Bounds on the lowest ²Σ⁺ and ⁴Σ⁺ levels of LiHe₂H⁵⁺ (line with spacings R, 2R/3 and R, R = 1.25 bohr)

Three electrons move in the continuum around fixed nuclei: He(1), Li, H and He(2) lie on a line in that order, with spacings R, 2R/3 and R, where R = 1.25. In atomic units Ĥ = h₁ + h₂ + h₃ + 1/r₁₂ + 1/r₁₃ + 1/r₂₃, with h = −∇²/2 − 2/r_He(1) − 3/r_Li − 1/r_H − 2/r_He(2). Energies omit the nuclear repulsion, 3/0.8333 + 2/1.25 + 6/1.25 + 2/2.0833 + 6/2.0833 + 4/3.3333 ≈ 15.040. The point group is C∞v, of whose rotations about the z axis only multiples of 45° are used to sort the states. In each of the sectors ²Σ⁺ (totally symmetric) and ⁴Σ⁺, the levels are E₀ ≤ E₁ ≤ …, with each multiplet counted once. Enclose E₀.

Bounds are rounded outwards (lower ones and ρ down, upper ones up). Percentage gaps come from the printed numbers.

The simplest bound unites the centres. With the hydrogen-like g_A = −∇²/2 − 8/r_A, h = (1/4)g_He(1) + (3/8)g_Li + (1/8)g_H + (1/4)g_He(2), so dropping the repulsion and filling each g's shells gives at least −72 for doublets (1s² 2s) and −48 for quartets (1s 2s 2p). The states of h below −1.51 are counted by the eigenvalues above 1 of its Birman–Schwinger kernel. Expanding that in 2024 Sturmians, with a bound on the rest, shows that eigenvalue number 29 is at most 0.985, so there are only 28: 10×σ + 5×π + 3×δ + φ. Gaussian orbitals |i⟩ approximate those, and 2×π + 3×σ more allow for correlation. Bounds on their residuals prove h ≥ Σ eᵢ|i⟩⟨i| − 1.51(1 − P), where P projects on all 35. These are the main ones used below, with their radius about the centre of charge, their mean inverse distance from each kind of centre (which shows where they sit) and their e:

orbital | √⟨r²⟩ | ⟨1/r_He(1)⟩ | ⟨1/r_Li⟩ | ⟨1/r_H⟩ | ⟨1/r_He(2)⟩ | e
1σ | 0.647 | 0.81 | 3.00 | 1.24 | 0.49 | −8.289
2σ | 1.44 | 1.46 | 0.91 | 1.00 | 0.68 | −5.471
3σ | 1.66 | 0.98 | 0.83 | 0.86 | 1.32 | −5.004
1π | 1.32 | 0.65 | 1.00 | 0.83 | 0.47 | −3.987
4σ | 1.6 | 0.57 | 1.00 | 1.17 | 1.26 | −3.840
5σ | 1.8 | 0.75 | 0.78 | 0.75 | 0.42 | −3.128
1δ | 2.0 | 0.47 | 0.59 | 0.55 | 0.40 | −2.469
1φ | 3.0 | 0.34 | 0.39 | 0.38 | 0.32 | −1.648

Without repulsion a configuration has its bare energy, the sum of its e. Bazley's projection restores part of the repulsion: by Cauchy–Schwarz, 1/r₁₂ is at least the operator that is (Q r₁₂ Q)⁻¹ on a set Q of orbital pairs and 0 elsewhere. One use of it is to split Ĥ into pairs, as half the sum of hᵢ + hⱼ + 2/rᵢⱼ. Each term is then above −12.364 (³Σ⁺) as a triplet and −13.581 (¹Σ⁺) as a singlet. That gives (3/4)(−12.364 − 13.581) ≥ −19.459 for doublets, which have on average 3/2 pairs of each kind, and (3/2)(−12.364) ≥ −18.546 for quartets, whose three pairs are all triplets. With the three projected repulsions kept together, a state with an electron outside P is only known to lie above the other two electrons' bound plus that electron's −1.51. That is a ceiling on the bounds, at −14.994 − 1.51 = −16.504 for doublets and −13.021 − 1.51 = −14.531 for quartets. With all pairs in Q, the sectors with the lowest bounds are:

sector | lowest configuration | bare | configurations | E₀ ≥
²Σ⁺ | (1σ)² 2σ | −8.289 − 8.289 − 5.471 = −22.049 | 1687 | −19.041
²Π | (1σ)² 1π | −8.289 − 8.289 − 3.987 = −20.565 | 2364 | −17.434
²Δ | (1σ)² 1δ | −8.289 − 8.289 − 2.469 = −19.047 | 1758 | ceiling
²Φ | (1σ)² 1φ | −8.289 − 8.289 − 1.648 = −18.226 | 1204 | ceiling
⁴Σ⁺ | 1σ 2σ 3σ | −8.289 − 5.471 − 5.004 = −18.764 | 682 | −17.007
⁴Π | 1σ 2σ 1π | −8.289 − 5.471 − 3.987 = −17.747 | 1102 | −15.661
⁴Δ | 1σ 2σ 1δ | −8.289 − 5.471 − 2.469 = −16.229 | 800 | −14.554
⁴Σ⁻ | 1σ (1π)² | −8.289 − 3.987 − 3.987 = −16.263 | 539 | ceiling
⁴Φ | 1σ 2σ 1φ | −8.289 − 5.471 − 1.648 = −15.408 | 546 | ceiling

The next bare energies in ²Σ⁺ are (1σ)² 3σ at −21.582, (1σ)² 4σ at −20.418 and (1σ)² 5σ at −19.706. The next bare energies in ⁴Σ⁺ are 1σ 2σ 4σ at −17.600, 1σ 3σ 4σ at −17.133 and 1σ 2σ 5σ at −16.888. With Q limited to pairs of the lowest orbitals (38 s in all), the ceiling and the first two levels' bounds are:

orbitals | ²Σ⁺ ceiling | E₀ ≥ | E₁ ≥ | ⁴Σ⁺ ceiling | E₀ ≥ | E₁ ≥
2 | −16.707 | −20.202 | −19.257 | −14.804 | −18.082 | −17.135
3 | −16.675 | −19.260 | −19.006 | −14.579 | −17.107 | −16.910
5 | −16.667 | −19.252 | −18.998 | −14.579 | −17.107 | −16.910
7 | −16.623 | −19.181 | −18.864 | −14.553 | −17.060 | −15.736
12 | −16.619 | −19.170 | −18.839 | −14.546 | −17.044 | −15.716
18 | −16.601 | −19.150 | −18.813 | −14.544 | −17.036 | −15.693
28 | −16.599 | −19.144 | −18.802 | −14.542 | −17.029 | −15.680
31 | −16.563 | −19.108 | −18.758 | −14.539 | −17.023 | −15.673
35 | −16.504 | −19.041 | −18.683 | −14.531 | −17.007 | −15.624

For a normalized ψ of K symmetrized correlated Gaussians, λ = ⟨Ĥ⟩ is an upper bound and r = (Ĥ − λ)ψ is the residual. If λ < ρ ≤ E₁, then (Ĥ − E₀)(Ĥ − ρ) ≥ 0, which gives Temple's E₀ ≥ λ − ‖r‖²/(ρ − λ). Even with half its kinetic energy, h is certified to stay above −14.5. So with T the electrons' kinetic energy and any s > 0, Ĥ + c ≥ (T + s)/2 for c = 43.5 + s/2. Dividing the product by Ĥ + c discounts the residual's short wavelengths, and gives the weighted bound E₀ ≥ λ − μ(ρ + c)/(ρ − λ) for a certified μ ≥ 2⟨r|(T + s)⁻¹|r⟩. Both norms are rounded up far enough to cover the rounding of λ.

²Σ⁺ has ρ = −18.683, s = 10 and c = 48.5:

K | λ | ‖r‖² | μ | Temple's bound | weighted bound | seconds
4 | −18.508 | 32.5 | 0.332 | no bound | no bound | 0.1
8 | −18.650 | 28.2 | 0.232 | no bound | no bound | 0.3
16 | −18.758 | 21.8 | 0.132 | −309.5 | −71.236 | 0.6
32 | −18.823 | 15.1 | 0.0677 | −126.7 | −33.242 | 1.7
64 | −18.850 | 9.58 | 0.0237 | −76.3 | −23.082 | 5.6
128 | −18.860 | 6.05 | 0.00722 | −53.1 | −20.077 | 23
256 | −18.862 | 3.12 | 0.00170 | −36.3 | −19.146 | 110

In the last row ρ − λ = 0.179, so the weighted bound subtracts 0.00170·29.817/0.179 ≤ 0.284.

⁴Σ⁺ has ρ = −15.624, s = 10 and c = 48.5:

K | λ | ‖r‖² | μ | Temple's bound | weighted bound | seconds
4 | −16.595 | 33.9 | 0.479 | −51.6 | −32.813 | 0.1
8 | −16.764 | 24.1 | 0.218 | −38.0 | −23.051 | 0.3
16 | −16.885 | 19.2 | 0.105 | −32.2 | −19.623 | 0.6
32 | −16.931 | 11.2 | 0.0412 | −25.51 | −17.968 | 1.8
64 | −16.947 | 6.50 | 0.0122 | −21.87 | −17.251 | 7.4
128 | −16.9528 | 3.63 | 0.00324 | −19.69 | −17.0330 | 28
256 | −16.9540 | 1.92 | 0.000670 | −18.40 | −16.9706 | 120

In the last row ρ − λ = 1.3300, so the weighted bound subtracts 0.000670·32.876/1.3300 ≤ 0.0166.

Here are the lower bounds together. In brackets is each one's gap to the best upper bound, relative to the ionization energy (the ion's ground energy, from a separate trial function, less this level's upper bound: −14.836 + 18.862 = 4.026 for ²Σ⁺) and the mean electron repulsion (1.708 for ⁴Σ⁺).

method | ²Σ⁺ | ⁴Σ⁺
united centres | −72 (1320%) | −48 (1818%)
bare | −22.049 (79%) | −18.764 (106%)
pairs | −19.459 (15%) | −18.546 (93%)
Bazley, 35 orbitals | −19.041 (4.4%) | −17.007 (3.1%)
Temple | −36.3 (433%) | −18.40 (85%)
weighted | −19.146 (7.1%) | −16.9706 (0.97%)
E₀ ∈ | [−19.041, −18.862] | [−16.9706, −16.9540]

⁴Σ⁺ − ²Σ⁺ is in [1.8914, 2.0870], and the first row whose bound on ⁴Σ⁺ proves that order is "bare". Adding 15.04 for the centres puts ²Σ⁺ above −4.001, at least 5.221 above separated ground-state Li⁺ + He⁺ + He²⁺ + H⁺ (at most −(3 − 5/16)² − 2 ≤ −9.222, by a screened 1s² trial function). Adding 15.04 for the centres puts ⁴Σ⁺ above −1.931, at least 6.569 above separated ground-state Li²⁺ + He⁺ + He⁺ + H⁺ (−9/2 − 2 − 2 = −8.5). The lowest doublet is ²Σ⁺, as the same methods give ²Π ≥ −17.434 and at least −16.504 in every other sector. The lowest quartet is ⁴Σ⁺, as the same methods give ⁴Π ≥ −15.661, ⁴Δ ≥ −14.554 and at least −14.531 in every other sector. The last trial functions have these means, which are not bounds (Σ runs over the electrons or their pairs, and equivalent centres are averaged):

state | kinetic energy | r₁₂ | Σ1/rᵢⱼ | Σ1/r_He(1) | Σ1/r_Li | Σ1/r_H | Σ1/r_He(2)
²Σ⁺ | 9.449 | 1.57 | 2.765 | 2.407 | 5.963 | 3.374 | 2.500
⁴Σ⁺ | 9.626 | 2.14 | 1.708 | 3.241 | 4.511 | 2.873 | 2.699